A lower bound from overlapping impurity models for a 10-site piece of the triangular lattice in the Hubbard model

The sites, with one orbital each, lie on a triangular grid:

 1   2   3
   4       5   6
     7   8   9
          10

The 14 nearest-neighbour bonds are 1–2–3, 5–6, 7–8–9–10, 1–4, 2–4, 3–5, 4–7, 5–8, 5–9, 6–9 and 8–10. The Hamiltonian is H = −Σ tᵢⱼhᵢⱼ + U Σ nᵢ↑nᵢ↓, where hᵢⱼ = Σσ (c†ᵢσ cⱼσ + h.c.) hops along a bond. The hopping tᵢⱼ is 2 on 3–5 and 7–8, and 1 on the other bonds, with U = 2.

We bound E₀, the lowest energy of this finite lattice model with five electrons, by writing H as small impurity models plus free electrons.

Bounds are rounded outwards (lower ones down, upper ones up). Gaps and their percentages come from the printed numbers.

The one-electron levels are −3.617, −2.185, −1.965, −0.715, −0.149, 0.918, 1.149, 1.405, 2.195 and 2.965, so five free electrons leave an open shell, with one in the orbital at −1.965. The best determinant found gives −12.319 and a Lanczos vector of spin 1/2 over 5400 determinants gives E₀ ≤ −12.510. The difference, 0.191, serves as the correlation energy.

Let P be the spin-summed density matrix of free electrons at a temperature τ. For τ = 0.3, the best of seven tried for single sites, the chemical potential is −1.76 and the occupations, each rounded from its full value, are over 1.99, 1.61, 1.33, 0.06, 0.01 and under 0.01 (×5). In P, site i is tied to just one other orbital, its bath fᵢ ∝ Σ Pᵢⱼcⱼ over j ≠ i. Since 2n↑n↓ = (n − 1)² + (n − 1), we take from H, for each site, the two-orbital piece (nᵢ − 1)² − vΣσ(c†ᵢσfᵢσ + h.c.) + a(nᵢ − 1) + b(Σσ f†ᵢσfᵢσ − 1), with fᵢ normalized. What remains has no interaction, and the lowest energies of all the parts add up to a lower bound, although the fᵢ overlap. A piece's lowest energy is taken over all electron numbers. Below, fᵢ is row i of 100P, rounded and without its smallest entries, for the first of the equivalent sites; v, a and b are tuned; and the slack is the piece's mean in the symmetry-averaged trial state less its bound.

sites | fᵢ ∝ | v | a | b | energy ≥ | slack
1 | 45c₂ + 45c₄ + 16c₃ + 16c₇ − 12c₉ − 8c₆ − 8c₁₀ | 0.7 | 1.96 | 0.36 | −1.4276 | 0.014
2, 4 | 47c₄ + 45c₁ + 33c₃ + 14c₅ − 11c₁₀ + 10c₇ − 9c₉ − 4c₈ | 0.94 | 1.93 | 0.6 | −1.7194 | 0.023
3, 7 | 56c₅ + 33c₂ + 24c₆ + 18c₉ + 16c₁ − 11c₇ + 10c₄ − 3c₁₀ | 0.4 | 1.25 | 0.22 | −0.6424 | 0.041
5, 8 | 56c₃ + 43c₉ + 38c₆ + 27c₈ + 15c₁₀ + 14c₂ − 4c₄ | 0.67 | 1.39 | 0.44 | −1.0861 | 0.057
6, 10 | 38c₅ + 28c₉ + 24c₃ + 15c₈ − 11c₄ + 11c₁₀ − 8c₁ − 3c₇ | 0.18 | 1.33 | 0.07 | −0.4227 | 0.014
9 | 43c₅ + 43c₈ + 28c₆ + 28c₁₀ + 18c₃ + 18c₇ − 12c₁ − 9c₂ − 9c₄ | 0.48 | 1.14 | −0.04 | −0.8452 | 0.030

The 10 pieces add up to at least −10.014. H's one-body matrix less theirs has eigenvalues e = −3.890, −2.667, −2.662, −2.656, −2.646, −2.054, −1.384, −0.336, −0.040 and 0.455, and the remainder is Σ e(n − 1) over those orbitals, plus (U/2)(5 − 10) = −5. With 5 electrons Σ e(n − 1) is at least 2.104, so E₀ ≥ −5 + 2.104 − 10.014 = −12.91. The 10 pieces' slacks add up to 0.314, which is 79% of the 0.4 between this and the upper bound.

With P unrounded, τ sets how far the baths reach. A piece can also be a bond with its baths (orthogonalized to it and each other), any one-body terms and tuned shares of U. Each bound is found and verified in about 0.2 s for sites and 1.3 s for bonds, and gaps are shares of the correlation energy.

τ | neighbours' share of Σ Pᵢⱼ², i ≠ j | E₀ ≥ from 10 sites | gap | E₀ ≥ from 14 bonds | gap
0.1 | 83% | −12.960 | 236% | −12.708 | 104%
0.2 | 83% | −12.892 | 200% | −12.701 | 100%
0.3 | 84% | −12.879 | 193% | −12.696 | 97%
0.5 | 88% | −12.922 | 216% | −12.699 | 99%
0.7 | 91% | −12.985 | 249% | −12.722 | 111%
1 | 94% | −13.030 | 272% | −12.757 | 129%
2 | 98% | −13.052 | 284% | −12.810 | 157%

At τ = 0.3, the 21 connected triples with their baths (up to six orbitals, 53 s) give E₀ ≥ −12.565, a gap of 29%. Without baths, the bounds and gaps are −13.570 (555%) for sites, −13.471 (503%) for bonds, −13.071 (294%) for triples and −12.860 (183%) for connected sets of four. At best, −12.565 ≤ E₀ ≤ −12.510. At other U, the best of those temperatures give:

U | best determinant | E₀ ≤ | τ | E₀ ≥ from sites | gap | τ | E₀ ≥ from bonds | gap
0.5 | −13.2507 | −13.2639 | 0.3 | −13.3686 | 793% | 0.2 | −13.2959 | 242%
1 | −12.936 | −12.987 | 0.3 | −13.182 | 382% | 0.3 | −13.063 | 149%
4 | −11.140 | −11.796 | 0.3 | −12.538 | 113% | 0.7 | −12.225 | 65%
8 | −9.432 | −10.961 | 0.7 | −12.233 | 83% | 1 | −11.754 | 52%